Is there a complete gap above band 2 of a tetragonal lattice with space group P42₁2?

An atom in the infinite continuum has H = −∇² + V with

V = −0.8 cos z − 0.8 (cos x sin z − cos y sin z) − 0.5 (sin 2x sin y + sin x sin 2y).

The coordinates are the phases bᵢ·r of the cell's reciprocal basis, so ∇² = ∂x² + ∂y² + 0.75∂z², with energies in units of ħ²b₁²/2m. Reciprocal vectors G = (h, j, l) have integer entries, and |G|² = h² + j² + 0.75l². Bound Δ = min E₃(k) − max E₂(k), over the whole Brillouin zone of the primitive cell.

Bounds are rounded outwards (lower ones down, upper ones up), and squared distances are rounded up. Percentages and bounds on Δ come from the printed numbers, unless marked “before rounding” or “by slope”.

Term by term V ≥ −(0.8×1 + 0.8×2 + 0.5×2) = −3.4, and subdividing the cell proves V ≥ v = −1.79. Treated as separate oscillators (uncertified), the wells give Δ ≈ 0.54.

well at (in units of π) | per primitive cell | V | curvatures κ | quanta √(2κ) | lowest level
(0, 1, 0.35) | 2 | −1.79 | 0.716, 0.716, 1.34 | 1.20, 1.20, 1.64 | 0.23
(0.30, 0.30, 0) | 4 | −1.57 | 0.142, 2.00, 2.31 | 0.533, 2.00, 2.15 | 0.77

Symmetry and time reversal leave 1/16 of the zone, a polyhedron with corners Γ = (0, 0, 0), Z = (0, 0, 1/2), X = (1/2, 0, 0), R = (1/2, 0, 1/2), M = (1/2, 1/2, 0) and A = (1/2, 1/2, 1/2), where |k|² ≤ 11/16. Plane waves up to a cutoff give upper bounds. On the rest H(k) ≥ d(G) = (|G| − |k|max)² − 1.79. If every d exceeds 0.7, subtracting Σ V|G⟩⟨G|V/(d − 0.7) over them (Schur) gives a lower matrix, whose levels below 0.7 are lower bounds at every k. Where a coarse search puts the edges, the two matrices give:

G² up to | waves | least d | E₂ at Γ | E₃ at M
3 | 29 | (√4 − 0.829)² − 1.79 ≈ −0.4 | ≤ 0.1005, no lower bound | ≤ 0.1606, no lower bound
5.75 | 81 | (√6.75 − 0.829)² − 1.79 ≈ 1.3 | [0.0406, 0.0651] | [0.0568, 0.1108]
9.75 | 147 | (√10 − 0.829)² − 1.79 ≈ 3.7 | [0.0563, 0.0625] | [0.0964, 0.1047]
14.75 | 277 | (√15.75 − 0.829)² − 1.79 ≈ 8.1 | [0.060502, 0.060539] | [0.10232, 0.10246]
20 | 455 | (√20.75 − 0.829)² − 1.79 ≈ 12.1 | [0.0605188, 0.0605223] | [0.102374, 0.102389]

With 455 waves, the symmetry points and corners show that Δ ≤ 0.1024 − 0.0605 = 0.0419:

k | levels for V = 0 | lower bands, roughly | E₂ | E₃
Γ | 0, 3/4 (×2) | −0.472 | [0.0605, 0.0606] | [0.5502, 0.5503]
Z | 3/16 (×2), 19/16 (×8) | −0.451 | [0.0005, 0.0006] | [0.5713, 0.5714]
X | 1/4 (×2), 1 (×4) | −0.252 | [−0.2521, −0.2520] | [0.4846, 0.4848]
R | 7/16 (×4) | −0.237 | [−0.2372, −0.2371] | [0.4171, 0.4172]
M | 1/2 (×4) | −0.109 | [−0.1093, −0.1092] | [0.1023, 0.1024]
A | 11/16 (×8) | −0.100 | [−0.1004, −0.1003] | [0.1235, 0.1237]

In between, use that H(k) − |k|² is affine in k. Cut the domain into eight cells and freeze the two lowest states of each centre. Their top Ritz value is at least E₂ and convex in k, so the corners prove E₂ ≤ 0.2295:

corners (worst 6 cells) | top Ritz value there
Γ, X, (1/4, 0, 1/4), (1/4, 1/4, 1/4) | 0.2295, −0.1252, −0.0207, 0.0191
Γ, Z, R, (1/4, 1/4, 1/4) | 0.2250, 0.1157, 0.0064, 0.0135
(1/4, 1/4, 1/4), Z, R, A | 0.0139, 0.2199, −0.1281, 0.0170
Γ, X, (1/4, 1/4, 0), (1/4, 1/4, 1/4) | 0.2175, −0.1171, −0.0041, 0.0195
(1/4, 1/4, 1/4), X, M, A | 0.0230, −0.1511, −0.0176, 0.0544
(1/4, 1/4, 1/4), X, R, A | 0.0446, −0.1480, −0.1840, 0.0277

For E₃, cut the domain afresh, and in each cell add to the lower matrix a large multiple of the projector on the centre's two lowest states. That has rank two, so the least eigenvalue μ is still at most E₃. For any point c, μ − |k − c|² is concave in k, so its least value at the corners bounds the whole cell. With rounded entries this gives E₃ ≥ 0.0130:

corners (worst 6 cells) | μ there | c | squared distance to c | least difference
(1/4, 1/4, 1/4), (1/2, 1/4, 1/4), M, A | 0.2172, 0.2395, 0.0530, 0.0718 | (0.5, 0.5, 0.22) | 0.1257, 0.0632, 0.0363, 0.0588 | 0.0130
(1/4, 1/4, 1/4), Z, R, A | 0.2067, 0.3870, 0.3373, 0.0350 | (0.43, 0.43, 0.5) | 0.1117, 0.3698, 0.1898, 0.0098 | 0.0172
(1/4, 1/4, 0), X, M, (1/4, 1/4, 1/4) | 0.1869, 0.4425, 0.0262, 0.1926 | M | 0.1250, 0.2500, 0, 0.1719 | 0.0207
(1/4, 1/4, 1/4), X, M, (1/2, 1/4, 1/4) | 0.1686, 0.4660, 0.0329, 0.2814 | (0.47, 0.47, 0.03) | 0.1331, 0.2225, 0.0025, 0.0856 | 0.0304
(1/4, 1/4, 1/4), X, R, A | 0.1600, 0.4348, 0.3826, 0.0454 | (0.46, 0.46, 0.46) | 0.1213, 0.3719, 0.2144, 0.0044 | 0.0387
Γ, X, R, (1/4, 1/4, 1/4) | 0.3518, 0.4226, 0.3062, 0.1753 | (0.28, 0.21, 0.28) | 0.1813, 0.1513, 0.1288, 0.0032 | 0.1705

Conversely, E₂ ≥ 0.0605188 at Γ and E₃ ≤ 0.102389 at M, so Δ ≤ 0.0418702. The slack is the distance to that, as a share of its size. Now bisect the worst cell repeatedly, each half keeping its parent's bound if that is better. Here the corner values and distances aren't rounded. For comparison, the last column uses only that √(E + 1.79) has slope at most 1 in k, with at least as many cells.

cells | max E₂ ≤ | min E₃ ≥ | Δ ≥ | slack | time | Δ ≥, by slope
3 + 3 | 0.3656 | −0.0304 | −0.3960 | 1046% | 1.9 s | −2.2800
8 + 8 | 0.2295 | 0.0151 | −0.2144 | 612% | 5.9 s | −1.6849
40 + 40 | 0.0674 | 0.0731 | 0.0057 | 86% | 33 s | −0.8369
200 + 200 | 0.06053 | 0.10163 | 0.04110 | 1.8% | 190 s | −0.3727
200 + 800 | 0.060523 | 0.102374 | 0.041851 | 0.046% | 600 s | −0.1584

So 0.041851 ≤ Δ ≤ 0.0418702, and the gap is complete. Before rounding, the cutoff's uncertainty in the two levels behind the upper bound makes up nearly all of this interval. Discarding the cells whose bounds rule them out puts the maximum within 0.014 of Γ and the minimum within 0.13 of M, up to symmetry, so the gap is indirect. The oscillator estimate is about 13 times the gap.

The same proof at other depths gives:

V scaled by | max E₂ | min E₃ | Δ
0.25 | [0.6734, 0.6742] | [0.4654, 0.4681] | [−0.2088, −0.2053]
0.5 | [0.5057, 0.5059] | [0.3790, 0.3810] | [−0.1269, −0.1247]
0.75 | [0.2959, 0.2960] | [0.2538, 0.2550] | [−0.0422, −0.0409]
1 | [0.0605188, 0.060523] | [0.102374, 0.102389] | [0.041851, 0.0418702]

The gap opens between 0.75 and 1 times this depth.